Magnetization steps of spins 1/2 on a ring of 4 linked tetrahedra

All 16 sites have spin s = 1/2. H = Σ J Sᵢ·Sⱼ over 28 bonds:
J = 3 on 1–16, 4–5, 8–9, 12–13
J = 1 on 1–2, 1–3, 1–4, 2–3, 2–4, 3–4, 5–6, 5–7, 5–8, 6–7, 6–8, 7–8, 9–10, 9–11, 9–12, 10–11, 10–12, 11–12, 13–14, 13–15, 13–16, 14–15, 14–16, 15–16
Bound the lowest energy E(S) of each total spin. With M the total Sᶻ, which M are provably the ground state's in H − hM?

Bounds on E(S) are rounded outwards (lower ones down, upper ones up). Gaps, steps and percentages come from the printed numbers.

The polarized state has E(8) = 24×0.25 + 4×0.75 = 9. A magnon Σ uᵢS⁻ᵢ lowers this by ε if εuᵢ = Σⱼ J sⱼ(uᵢ − uⱼ). Here Σⱼ J sⱼ is 3 on {1,4,5,8,9,12,13,16} and 1.5 on {2,3,6,7,10,11,14,15}, which leads to ε(ε − 2)⁸(ε − 5)(ε² − 5ε + 3/2)²(ε² − 5ε + 3) = 0. The largest ε is 5. Magnons are bosons whose hard cores and SᶻSᶻ repulsion (J > 0) only raise the energy, so E(8 − k) ≥ 9 − 5k, and ε is the saturation field. A mode with this ε has u = 1 on {1,5,9,13} and −1 on {4,8,12,16}, and 0 elsewhere.

For S = 4, split H − M into solvable pieces, whose minima add up to a lower bound. S(A) sums the spins on the sites A, and a ⊗ b → c gives the sizes of two spins and of their sum. M′ is a piece's own M:
  3 S₁·S₁₆ is least at 1/2 ⊗ 1/2 → 0: 3×(−0.75) = −2.25; likewise S₄·S₅, S₈·S₉ and S₁₂·S₁₃
  0.5 S(1,2,3,4)² − M′ is least at spin 0: 0.5×0 − 1×0 = 0; likewise S(5,6,7,8)², S(9,10,11,12)² and S(13,14,15,16)²
The pieces' fields total 1 on every site. Subtract the squares' s(s+1) terms, 6. The sum is −4×2.25 − 6 = −15, so at M = S, E(S) ≥ −15 + S.

A moment bound minimizes ⟨H⟩ requiring only ⟨O†O⟩ ≥ 0 for spin polynomials O of a given degree (at degree 3, scalars and vectors on connected sites), and that S² acts as S(S+1) in the moments used. From degree 2 it also uses two facts about a sector's lowest state: ⟨[H, Sᵢ·Sⱼ×Sₖ]⟩ = 0, and ⟨[O, [H, O]]⟩ ≥ 0 for O = Σ c Sᵢ·Sⱼ. At S = 4 the sizes are 13 (<0.1 s), 289 (0.5 s) and 610 (0.9 s) moments. Certified bounds on E(S), with the pieces retuned for each S:
S | multiplets | magnons ≥ | pieces ≥ | degree 1 ≥ | degree 2 ≥ | degree 3 ≥ | trial ≤
7 | 15 | 4.000 | 4.000 | −7.885 | 3.999 | 3.999 | 4.000
6 | 104 | −1.000 | −1.000 | −9.751 | −0.828 | −0.750 | −0.743
5 | 440 | −6.000 | −6.000 | −11.251 | −5.057 | −4.949 | −4.924
4 | 1260 | −11.000 | −11.000 | −12.501 | −8.641 | −8.623 | −8.617
3 | 2548 | −16.000 | −12.000 | −13.501 | −9.786 | −9.760 | −9.688
2 | 3640 | −21.000 | −13.000 | −14.251 | −10.741 | −10.717 | −10.702
1 | 3432 | −26.000 | −14.000 | −14.751 | −11.484 | −11.455 | −11.449
0 | 1430 | −31.000 | −15.000 | −15.001 | −12.139 | −12.139 | −12.138

Relative to the spectrum's width, about 9 + 12.138 = 21.138, the worst gaps to the trial energies are 89% for magnons (at S = 0), 14% for pieces (at S = 0), 56% for degree 1 (at S = 7), 0.63% for degree 2 (at S = 5) and 0.34% for degree 3 (at S = 3).

M = S is lowest wherever its trial energy − hS is below the lower bound − hS′ of every other spin S′. That proves these steps below saturation:
  M = 0 between h = 0 and −11.455 + 12.138 = 0.683
  M = 1 between h = −11.449 + 12.139 = 0.69 and −10.717 + 11.449 = 0.732
  M = 2 between h = −10.702 + 11.455 = 0.753 and −9.76 + 10.702 = 0.942
  M = 3 between h = −9.688 + 10.717 = 1.029 and −8.623 + 9.688 = 1.065
  M = 4 between h = −8.617 + 9.76 = 1.143 and −4.949 + 8.617 = 3.668
  M = 5 between h = −4.924 + 8.623 = 3.699 and −0.75 + 4.924 = 4.174
  M = 6 between h = −0.743 + 4.949 = 4.206 and 4 + 0.743 = 4.743
  M = 7 between h = 4 + 0.75 = 4.75 and 9 − 4 = 5
The widest of these, at 1/2 of the full M, spans 51% of the saturation field.